Replacing the long-range repulsion in tetramethyleneethane by a short-range lower bound

The molecule is C₆H₈, with the SMILES [CH2]C(=C)C([CH2])=C. Its six carbons, numbered in that order, have one π orbital each, and the five bonds are 1–2–3, 4–5, 2–4 and 4–6. The Hamiltonian is H = −t Σ hᵢⱼ + U Σ nᵢ↑nᵢ↓ + Σ Vᵢⱼ(nᵢ − 1)(nⱼ − 1), where hᵢⱼ = Σσ (c†ᵢσ cⱼσ + h.c.) hops along a bond. Here t = 2.4 eV and U = 11.26 eV. The geometry is idealized as flat, with bonds of 1.4 Å and 120° angles; 1–2–4–5 is trans. The last sum has each pair of atoms once. At r Å apart, Vᵢⱼ is Ohno's form U/√(1 + (Ur/14.4)²) rounded to 0.01 eV, which at the shortest distances gives 7.59 eV at 1.40 Å, 5.25 eV at 2.425 Å and 4.68 eV at 2.80 Å.

E₀ is the lowest energy of this finite Pariser–Parr–Pople model with six π electrons. How much of the repulsion can a short-range model keep, while staying below it as an operator?

Bounds are rounded outwards (lower ones down, upper ones up, after a tiny safety margin that can shift even round values), and the uniform repulsion W is rounded down. Errors come from the printed numbers.

Up to one-body terms the repulsion is ½Σᵢⱼ Vᵢⱼnᵢnⱼ, with Vᵢᵢ = U. Its rows for inequivalent atoms are:
atom 1: 11.26, 7.59, 5.25, 5.25, 3.67, 4.68
atom 2: 7.59, 11.26, 7.59, 7.59, 5.25, 5.25

Put xᵢ = nᵢ − 1, so that Σxᵢ = 0; all eigenvalues below are on such neutral vectors. If V − W is positive semidefinite on them, dropping ½x·(V − W)x can only lower the energy. This is Onsager's argument, and it leaves the repulsion W and a one-body potential. The simpler model's ground state, tried in the full H, also gives an upper bound. A uniform on-site W can be as large as V's least eigenvalue, 1.916 eV, whose charge pattern is (0.23, −0.62, 0.23, 0.62, −0.23, −0.23). With W = 1.91 eV, the dropped term's mean in H's numerical ground state is spread over V's eigenvectors as follows.

eigenvalue v | ⟨x²⟩ along it | ½(v − 1.91)⟨x²⟩
1.916 | 0.6155 | 0.002
3.733 | 0.4939 | 0.450
5.000 | 0.2608 | 0.403
7.020 | 0.2361 | 0.603
9.914 | 0.0558 | 0.223

A small semidefinite program then chooses, for each of two ranges, a W that is positive semidefinite on neutral vectors and makes that mean nearly least, and V − W ⪰ 0 is checked exactly after rounding. The table has one entry of each symmetry class where some W isn't 0.

atom or pair | V | W on-site | W up to one bond
1 | 11.26 | 4.99 | 4.99
2 | 11.26 | 0.21 | 4.07
1–2 | 7.59 | 0 | 1.14
2–4 | 7.59 | 0 | 1.31

Each interacting model's energy is certified by Cholesky factorization in every spin sector, in about 0.02 s. The best determinant found, which breaks spin symmetry with |n↑ − n↓| up to 0.69, gives −9.668 eV, which is 0.555 eV above the last row's upper bound. Errors are measured from that bound, as shares of this correlation energy.

W | largest eigenvalue of V − W | dropped term's mean in H's state | Σ⟨nᵢ↑nᵢ↓⟩ in the simpler model | E₀ ≥ | E₀ ≤ | lower bound's error
none (Hartree) | 9.91 | 3.269 | degenerate | −14.401 | – | 753%
uniform on-site | 8.00 | 1.681 | 1.04 | −12.213 | −9.829 | 359%
on-site | 6.63 | 1.022 | 0.91 | −11.354 | −10.099 | 204%
up to one bond | 4.08 | 0.355 | 0.87 | −10.605 | −10.194 | 69%
all of V | 0.00 | 0.000 | 0.83 | −10.224 | −10.223 | –

Cutting V off in the fluctuations x, while keeping the one-body potential, isn't safe. Taking U alone or U and the bonds' Vᵢⱼ as W leaves least eigenvalues of −9.34 and −9.13 eV in V − W, and gives energies of about −5.964 and −10.369 eV, the first of which is above E₀.